Lower bounds from smaller clusters, for charges (+2, +2, −1, −1, −1) of masses (∞, 10, 10, 2, 1)

Five point charges move in continuous three-dimensional space, with H = Σ pᵢ²/2mᵢ + Σᵢ<ⱼ qᵢqⱼ/rᵢⱼ and ħ = 1. Particles 1 to 5 have charges +2, +2, −1, −1, −1 and masses ∞, 10, 10, 2, 1. E is the bottom of the spectrum. Labels such as 13 name groups of particles. Bound E by splitting H.

Bounds are rounded outwards (lower ones down, upper ones up). Gaps, and percentages of them, come from the printed numbers.

If H is split into pieces, E is at least the sum of their ground energies. An attraction −g/r with kinetic energy νk²/2, where the momentum k is conjugate to the separation, has the ground energy −g²/(2ν). An isolated pair has ν = 1/mᵢ + 1/mⱼ:
attracting pairs | g | ν | energy alone
13 | 2 | 0.1 | −20
14 | 2 | 0.5 | −4
15 | 2 | 1 | −2
23 | 2 | 0.2 | −10
24 | 2 | 0.6 | −10/3
25 | 2 | 1.1 | −20/11

Drop the repulsions (12, 34, 35, 45) and divide each particle's kinetic energy equally among its attractions. Rounded down, the pairs get ν₁₃ = 0.05; ν₁₄ = 0.25; ν₁₅ = 0.5; ν₂₃ = 1/12; ν₂₄ = 0.2833; ν₂₅ = 8/15, so E ≥ −½[4/0.05 + 4/0.25 + 4/0.5 + 4/(1/12) + 4/0.2833 + 4/(8/15)] ≥ −86.810. Better, particle 2 gives all to 23; 3 gives all to 13; 4 gives 0.5 to 14 and 0.5 to 24; 5 gives 0.5 to 15 and 0.5 to 25. Then ν₁₃ = ν₂₃ = 0.1; ν₁₄ = ν₂₄ = 0.25; ν₁₅ = ν₂₅ = 0.5, and E ≥ −½[2 × 4/0.1 + 2 × 4/0.25 + 2 × 4/0.5] = −64.000.

Any combination Σcₙpₙ with cⱼ − cᵢ = 1 (and c₁ = 0) is conjugate to the separation of i and j. A semidefinite program picks
k₁₃ = 0.301p₂ + p₃ + 0.097p₄ + 0.08p₅, ν₁₃ = 0.0898
k₁₄ = 0.059p₂ + 0.01p₃ + p₄ + 0.018p₅, ν₁₄ = 0.282
k₁₅ = 0.014p₂ + 0.002p₃ + 0.005p₄ + p₅, ν₁₅ = 0.519
k₂₃ = −0.743p₂ + 0.257p₃ − 0.18p₄ − 0.143p₅, ν₂₃ = 0.1481
k₂₄ = −0.158p₂ − 0.019p₃ + 0.842p₄ − 0.026p₅, ν₂₄ = 0.298
k₂₅ = −0.053p₂ − 0.006p₃ − 0.012p₄ + 0.947p₅, ν₂₅ = 0.53
To three decimals, Σνk² is 0.1p₂² + 0.1p₃² + 0.499p₄² + 0.998p₅² − 0.001p₄·p₅, and twice the kinetic energy is 0.1p₂² + 0.1p₃² + 0.5p₄² + p₅². Unrounded, the latter minus the former is positive semidefinite. So E ≥ −½[4/0.0898 + 4/0.282 + 4/0.519 + 4/0.1481 + 4/0.298 + 4/0.53] ≥ −57.207.

A triple can also keep part of a repulsion. Each takes a positive part of the kinetic form, which fixes its three ν (rounded here, with their shares of the isolated values; the rest of each is spent in triples that lack that pair). Its energy is at least inf (hφ)/φ for its Hamiltonian h and any φ > 0 (Barta). Here log φ is a polynomial of 255 terms in compactified distances, and Bernstein expansions verify the infimum. With optimized shares:
134: potential −0.5/r₁₃ − 1.02/r₁₄ + 1/r₃₄, with ν₁₃ = 0.02478 (25%), ν₁₄ = 0.10314 (21%), ν₃₄ = 0.05038 (8.4%). Its pair 13 alone would have −5.044, and the triple is above −5.0798.
135: potential −0.3/r₁₃ − 1.2/r₁₅ + 1/r₃₅, with ν₁₃ = 0.01492 (15%), ν₁₅ = 0.23133 (23%), ν₃₅ = 0.21383 (19%). Its pair 15 alone would have −3.112, and the triple is above −3.2395.
245: potential −0.78/r₂₄ − 1.1/r₂₅ + 1/r₄₅, with ν₂₄ = 0.1954 (33%), ν₂₅ = 0.3726 (34%), ν₄₅ = 0.2636 (18%). Its pair 25 alone would have −1.624, and the triple is above −1.6408.
123: potential −1.2/r₁₃ − 2/r₂₃ + 2.04/r₁₂, with ν₁₃ = 0.06018 (60%), ν₂₃ = 0.16716 (84%), ν₁₂ = 0.03159 (32%). Its pair 13 alone would have −11.96, and the triple is above −12.0713.
124: potential −0.98/r₁₄ − 1.22/r₂₄ + 1.2/r₁₂, with ν₁₄ = 0.2887 (58%), ν₂₄ = 0.3663 (61%), ν₁₂ = 0.0046 (4.6%). Its pair 24 alone would have −2.032, and the triple is above −2.0658.
125: potential −0.8/r₁₅ − 0.9/r₂₅ + 0.76/r₁₂, with ν₁₅ = 0.5028 (50%), ν₂₅ = 0.5224 (47%), ν₁₂ = 0.0002 (0.20%). Its pair 25 alone would have −0.7753, and the triple is above −0.9332.
No attraction goes to 145, 234 or 235. So E ≥ −5.0798 − 3.2395 − 1.6408 − 12.0713 − 2.0658 − 0.9332 ≥ −25.031.

From above, 300 correlated Gaussians give E ≤ −23.964, in ball arithmetic. Relative to that energy:
pieces | E ≥ | gap | seconds
pairs, equal shares | −86.810 | 262% | –
pairs, tuned shares | −64.000 | 167% | –
pairs, mixed momenta | −57.207 | 139% | 0.04
triples | −25.031 | 4.5% | 130
Thus −25.031 ≤ E ≤ −23.964, from the row for triples. Triples close 97% of the gap that pairs leave.

The rest is uncertified. The triples' own trial energies add up to −24.695, so up to about 31% of their gap comes from bounding them, and the rest from the splitting. With the repulsions dropped, the best triples would give about −55.3. In the Gaussian state the repulsion is 2.00 (12), 0.514 (34), 0.751 (35) and 0.883 (45), or 12% of the pairs' gap of 33.243. Each triple's mean in that state exceeds its bound. The last column is the loss, relative to |E|, of the best splitting without that triple and its copies.
triple | mean | excess, over all copies | loss without it
134 | −4.8838 | 0.1960 | 8.6%
135 | −2.9838 | 0.2557 | 6.0%
245 | −1.4906 | 0.1502 | 4.5%
123 | −11.9213 | 0.1500 | 57%
124 | −1.9114 | 0.1544 | 12%
125 | −0.7736 | 0.1596 | 4.6%

The relaxations' optimal ⟨1/r⟩, beside the Gaussian state's:
pairs | coupling | pairs' optimum | triples' optimum | Gaussians
12 | +4 | dropped | 0.86 | 0.500
13 | −2 | 22.3 | 18 | 20.0
14 | −2 | 7.09 | 1.6 | 0.515
15 | −2 | 3.85 | 1.4 | 0.755
23 | −2 | 13.5 | 1.9 | 0.500
24 | −2 | 6.71 | 2.9 | 3.22
25 | −2 | 3.77 | 1.6 | 1.05
34 | +1 | dropped | 0.64 | 0.514
35 | +1 | dropped | 0.84 | 0.751
45 | +1 | dropped | 0.72 | 0.883